How much frustration a ferromagnet on the frustrated bilayer square-octagon lattice survives, J = (−1, J₂, −1, −1, −1)

Spins 1/2 sit on the infinite frustrated bilayer square-octagon lattice. Its 2D cell has eight sites (A1 to A8), and A5(0,−1) is A5 shifted by (0,−1) cells. Each cell's 28 bonds form five symmetry classes:
class 1, J₁ = −1: A1–A2, A1–A8, A2–A5, A3–A4, A3–A7, A4–A6, A5–A8, A6–A7 (in a layer, making squares)
class 2, J₂ > 0: A1–A5(0,−1), A2–A8(−1,0), A3–A6(−1,0), A4–A7(0,1) (in a layer, making dimers)
class 3, J₃ = −1: A1–A7, A2–A3, A4–A5, A6–A8 (rungs, making dimers)
class 4, J₄ = −1: A1–A3, A1–A6, A2–A4, A2–A7, A3–A5, A4–A8, A5–A6, A7–A8 (diagonals between the layers, making squares)
class 5, J₅ = −1: A1–A4(0,−1), A2–A6(−1,0), A3–A8(−1,0), A5–A7(0,1) (diagonals between the layers, making dimers)
H = Σ J Sᵢ·Sⱼ counts each bond once, with ħ = 1. Bound J₂*, the largest J₂ at which the fully polarized state is a ground state.

Bounds are rounded outwards (lower ones down, upper ones up), and a tiny safety margin can shift even round values. Gaps and percentages come from the printed bounds.

Let p₁, p₂, p₃, p₄, p₅ average the singlet projector Π = 1/4 − S·S by class. A cell's energy exceeds the polarized state's by 8p₁ − 4J₂p₂ + 4p₃ + 8p₄ + 4p₅. Three spins obey aΠ₁₂ + bΠ₂₃ ≥ Π₁₃/(1/a + 1/b) for a, b > 0, like conductances in series. The path A1–A7–A5(0,−1) spans a class-2 bond. Sharing each ferromagnetic coupling among that path's symmetry copies gives 1 to its one class-3 bond and 1 to its one class-5 bond. So J₂* ≥ 1/(1 + 1) = 1/2.

To test magnons of long wavelength, tilt the spins by small angles proportional to u = 0, 0, 0, 0, 0, 0, 0, 0 on A1, A2, A3, A4, A5, A6, A7, A8, growing by 1 and 0 per cell along the axes. A bond's Π is then proportional to (Δu)², and by class Σ(Δu)² is 0, 2 × 1² = 2, 0, 0 and 2 × 1² = 2. So J₂* ≤ 2/2 = 1.

Each of these optimized states lies below the polarized one for J₂ over its entry, by interval arithmetic.
state | J₂* ≤
two magnons over 3000 nearby relative positions, with Bloch phases (0°, 0°) per cell | 0.951
three magnons over 9000 nearby relative positions, with Bloch phases (180°, 180°) per cell | 0.938
four magnons over 12000 nearby relative positions, with Bloch phases (0°, 0°) per cell | 0.928
16 unentangled spins, repeated by (1,1) (1,−1), with p₂ = 0.50 | 1.001
one 16-site cluster, repeated by (1,1) (1,−1), with p₂ = 0.62 | 0.859
one 16-site cluster joined by four 4-site gates, repeated by (1,1) (1,−1), with p₂ = 0.62 | 0.859

Spread the coefficients of 8p₁ − 4J₂p₂ + 4p₃ + 8p₄ + 4p₅ over a cluster to make an operator W, perhaps with added terms whose weights cancel over equivalent places. If W ≥ 0, then summing its symmetry copies shows that no state lies below the polarized one, so J₂* ≥ J₂. Here are six of 50 clusters tried with tuned weights, each the best trade-off of bound and simplicity in its size range, except V, picked as a weaker contrast:
I, a tetrahedron with two of its eight neighbours: A1, A7, A4(0,−1), A5(0,−1), A2(0,−1), A3(0,−1)
II, a class-3 bond with its six neighbours: A1, A7, A4(0,−1), A5(0,−1), A2, A3, A6, A8
III, A1 with its seven neighbours and three further sites: A1, A5(0,−1), A7, A4(0,−1), A2, A8, A5, A3, A6, A2(1,0), A8(−1,0)
IV, a tetrahedron with its eight neighbours: A1, A2, A3, A7, A4, A5, A6, A8, A4(0,−1), A5(0,−1), A6(−1,0), A8(−1,0)
V, a class-4 square with eight of its twelve neighbours: A1, A3, A5, A6, A2, A4, A7, A8, A1(0,1), A3(1,0), A5(0,−1), A6(−1,0)
VI, a class-3 bond with its six neighbours and six further sites: A1, A7, A4(0,−1), A5(0,−1), A2, A3, A6, A8, A4, A5, A2(1,0), A3(1,0), A6(−1,0), A8(−1,0)
The table has the best J₂ at which a search by Newton's method certified each, to 0.001, with the number of free weights in brackets.
cluster | sites | equal weights | tuned weights | added pair terms | added four-site terms | gap relative to 0.859 | seconds
I | 6 | 0.710 | 0.807 (2) | none free | none free | 6.1% | 0.2
II | 8 | 0.707 | 0.821 (2) | none free | none free | 4.4% | 0.7
III | 11 | 0.749 | 0.824 (10) | 0.829 (20) | not run | 3.5% | 4
IV | 12 | 0.730 | 0.833 (6) | 0.834 (8) | not run | 2.9% | 1
V | 12 | 0.746 | 0.746 (1) | 0.746 (2) | not run | 13% | 0.5
VI | 14 | 0.797 | 0.834 (8) | 0.834 (16) | not run | 2.9% | 4

At J₂ = 0.83, number the sites of IV from 1 to 12 and share out these weights evenly:
Π, class 1, total 8: 5.12 over 1–2, 3–4; 3.28 over 1–8, 2–6, 3–5, 4–7; −0.4 over 5–7, 6–8
Π, class 2, total −3.32: −3.32 over 1–10, 2–12, 3–11, 4–9
Π, class 3, total 4: 2.57 over 1–4, 2–3; −1.14 over 5–6, 7–8; 2.57 over 9–10, 11–12
Π, class 4, total 8: 5.12 over 1–3, 2–4; 3.28 over 1–7, 2–5, 3–6, 4–8; −0.4 over 5–8, 6–7
Π, class 5, total 4: 4 over 1–9, 2–11, 3–12, 4–10
Interval Cholesky factorization proves W ≥ 0.0050 outside the polarized multiplet, where it vanishes, so J₂* ≥ 0.83. The table's 0.833 comes from a separate certificate at that J₂, with the weights tuned to seven decimals.

The best lower bound is the table's entry for IV with added pair terms, whose certificate isn't printed. So 0.834 ≤ J₂* ≤ 0.859. Cluster IV closes 93% of the distance from 0.5 to 0.859. The softest single magnon found would put the threshold at 1.000, which the state of one 16-site cluster proves too high by at least 0.141.